Rotating before bounding: the Majorana–Hubbard model on an open chain of six sites

The γᵢ are Hermitian, with γᵢγⱼ + γⱼγᵢ = 2δᵢⱼ, and act on 8 states, of both fermion parities. A string is a Hermitian product such as iγ₁γ₂, and squares to 1. Enclose the lowest eigenvalue E₀ of
  (a) H = iγ₁γ₂ − iγ₂γ₃ + iγ₃γ₄ − iγ₄γ₅ + iγ₅γ₆ + γ₃γ₄γ₅γ₆
  (b) H = iγ₁γ₂ + iγ₂γ₃ + iγ₃γ₄ + iγ₄γ₅ + iγ₅γ₆ + 2γ₁γ₂γ₃γ₄ + γ₂γ₃γ₄γ₅ + 2γ₃γ₄γ₅γ₆

Bounds, including intermediate ones, are rounded outwards (lower ones down, upper ones up). Percentages come from the rounded numbers as printed.

(a) A sum Σ aP of mutually anticommuting strings squares to Σ a², so it is at least −√(Σ a²). Splitting the terms into such groups,
  −iγ₂γ₃ + iγ₃γ₄ ≥ −√(1 + 1) = −√2
  −iγ₄γ₅ + iγ₅γ₆ ≥ −√(1 + 1) = −√2
  iγ₁γ₂ + γ₃γ₄γ₅γ₆ ≥ −2 (term by term)
and E₀ ≥ −2 − 2√2 ≥ −4.8285.

A unitary U = exp(iθG/2) keeps the spectrum but changes this bound, so G and θ can be chosen to improve it. A string P that anticommutes with G becomes U†PU = cP + i·sPG, where c = cos θ and s = sin θ. G = iγ₃γ₅ with c = 0.6, s = 0.8 sends
  −iγ₂γ₃ → −(3i/5)γ₂γ₃ + (4i/5)γ₂γ₅, iγ₃γ₄ → (3i/5)γ₃γ₄ + (4i/5)γ₄γ₅, −iγ₄γ₅ → −(3i/5)γ₄γ₅ + (4i/5)γ₃γ₄, iγ₅γ₆ → (3i/5)γ₅γ₆ + (4i/5)γ₃γ₆
and gives H′ = iγ₁γ₂ − (3i/5)γ₂γ₃ + (4i/5)γ₂γ₅ + (7i/5)γ₃γ₄ + (i/5)γ₄γ₅ + (3i/5)γ₅γ₆ + (4i/5)γ₃γ₆ + γ₃γ₄γ₅γ₆.
G = iγ₁γ₅ with c = 0.6, s = −0.8 sends
  iγ₁γ₂ → (3i/5)γ₁γ₂ − (4i/5)γ₂γ₅, (4i/5)γ₂γ₅ → (12i/25)γ₂γ₅ + (16i/25)γ₁γ₂, (i/5)γ₄γ₅ → (3i/25)γ₄γ₅ + (4i/25)γ₁γ₄, (3i/5)γ₅γ₆ → (9i/25)γ₅γ₆ − (12i/25)γ₁γ₆, γ₃γ₄γ₅γ₆ → 0.6γ₃γ₄γ₅γ₆ − 0.8γ₁γ₃γ₄γ₆
and gives H″ = (31i/25)γ₁γ₂ − (8i/25)γ₂γ₅ − (3i/5)γ₂γ₃ + (7i/5)γ₃γ₄ + (3i/25)γ₄γ₅ + (4i/25)γ₁γ₄ + (9i/25)γ₅γ₆ − (12i/25)γ₁γ₆ + (4i/5)γ₃γ₆ + 0.6γ₃γ₄γ₅γ₆ − 0.8γ₁γ₃γ₄γ₆.

Grouping again,
  (31i/25)γ₁γ₂ − 0.8γ₁γ₃γ₄γ₆ ≥ −1.476
  −(3i/5)γ₂γ₃ + (7i/5)γ₃γ₄ + (4i/5)γ₃γ₆ ≥ −1.721
  (4i/25)γ₁γ₄ − (12i/25)γ₁γ₆ + 0.6γ₃γ₄γ₅γ₆ ≥ −0.785
  −(8i/25)γ₂γ₅ + (3i/25)γ₄γ₅ + (9i/25)γ₅γ₆ ≥ −0.497
so E₀ ≥ −4.479.

For an upper bound, use the original H and start from the state with iγ₁γ₂ = iγ₃γ₄ = iγ₅γ₆ = −1. Apply U in turn for
  G = iγ₄γ₆, c₁ = 15/17, s₁ = −8/17
  G = iγ₁γ₃, c₂ = 24/25, s₂ = 7/25
Only products of the fixed strings have nonzero means in the starting state, so ⟨iγ₁γ₂⟩ = ⟨γ₃γ₄γ₅γ₆⟩ = −c₂ = −24/25, ⟨iγ₂γ₃⟩ = s₂ = 7/25, ⟨iγ₃γ₄⟩ = −c₁c₂ = −72/85, ⟨iγ₄γ₅⟩ = −s₁ = 8/17, ⟨iγ₅γ₆⟩ = −c₁ = −15/17. This gives ⟨H⟩ = −24/25 − 7/25 − 72/85 − 8/17 − 15/17 − 24/25 = −22/5 = −4.4.

Hence −4.479 ≤ E₀ ≤ −4.4, a gap of 1.8% of the trial energy's depth below the spectrum's mean (at 0). Numerically (uncertified) E₀ ≈ −4.4073, so the lower bound has 91% of the slack.

(b) Grouping the terms,
  iγ₂γ₃ + iγ₃γ₄ ≥ −√(1 + 1) = −√2
  2γ₁γ₂γ₃γ₄ + iγ₄γ₅ ≥ −√(4 + 1) = −√5
  γ₂γ₃γ₄γ₅ + 2γ₃γ₄γ₅γ₆ ≥ −√(1 + 4) = −√5
  iγ₁γ₂ + iγ₅γ₆ ≥ −2 (term by term)
and E₀ ≥ −2 − √2 − 2√5 ≥ −7.8864.

G = iγ₁γ₅ with c = 0.6, s = 0.8 sends
  iγ₁γ₂ → (3i/5)γ₁γ₂ + (4i/5)γ₂γ₅, iγ₄γ₅ → (3i/5)γ₄γ₅ − (4i/5)γ₁γ₄, iγ₅γ₆ → (3i/5)γ₅γ₆ + (4i/5)γ₁γ₆, 2γ₁γ₂γ₃γ₄ → 1.2γ₁γ₂γ₃γ₄ + 1.6γ₂γ₃γ₄γ₅, γ₂γ₃γ₄γ₅ → 0.6γ₂γ₃γ₄γ₅ − 0.8γ₁γ₂γ₃γ₄, 2γ₃γ₄γ₅γ₆ → 1.2γ₃γ₄γ₅γ₆ + 1.6γ₁γ₃γ₄γ₆
and gives H′ = (3i/5)γ₁γ₂ + (4i/5)γ₂γ₅ + iγ₂γ₃ + iγ₃γ₄ + (3i/5)γ₄γ₅ − (4i/5)γ₁γ₄ + (3i/5)γ₅γ₆ + (4i/5)γ₁γ₆ + 0.4γ₁γ₂γ₃γ₄ + 2.2γ₂γ₃γ₄γ₅ + 1.2γ₃γ₄γ₅γ₆ + 1.6γ₁γ₃γ₄γ₆.

Grouping again,
  (3i/5)γ₁γ₂ + iγ₂γ₃ + 1.6γ₁γ₃γ₄γ₆ ≥ −1.98
  −(4i/5)γ₁γ₄ + 2.2γ₂γ₃γ₄γ₅ + 1.2γ₃γ₄γ₅γ₆ ≥ −2.631
  iγ₃γ₄ ≥ −1
  0.4γ₁γ₂γ₃γ₄ + (4i/5)γ₁γ₆ ≥ −0.895
  (4i/5)γ₂γ₅ + (3i/5)γ₄γ₅ + (3i/5)γ₅γ₆ ≥ −1.167
so E₀ ≥ −7.673.

For an upper bound, use the original H and start from the state with iγ₁γ₂ = iγ₄γ₅ = iγ₃γ₆ = −1. Apply U in turn for
  G = iγ₄γ₆, c₁ = 3/5, s₁ = −4/5
  G = iγ₁γ₃, c₂ = 12/13, s₂ = −5/13
  G = iγ₃γ₅, c₃ = 12/13, s₃ = 5/13
Then ⟨iγ₁γ₂⟩ = ⟨γ₃γ₄γ₅γ₆⟩ = −c₂ = −12/13, ⟨iγ₂γ₃⟩ = s₂c₃ = −60/169, ⟨iγ₃γ₄⟩ = s₁c₂c₃ − c₁s₃ = −771/845, ⟨iγ₄γ₅⟩ = −c₁c₃ − s₁c₂s₃ = −228/845, ⟨iγ₅γ₆⟩ = ⟨γ₁γ₂γ₃γ₄⟩ = s₁c₃ − c₁c₂s₃ = −804/845, ⟨γ₂γ₃γ₄γ₅⟩ = c₁s₂ = −3/13. This gives ⟨H⟩ = −12/13 − 60/169 − 771/845 − 228/845 − 804/845 + 2·(−804/845) − 3/13 + 2·(−12/13) = −6246/845 ≤ −7.3917.

Hence −7.673 ≤ E₀ ≤ −7.3917, a gap of 3.8% of the trial energy's depth below the spectrum's mean (at 0). Numerically E₀ ≈ −7.4031, so the lower bound has 96% of the slack.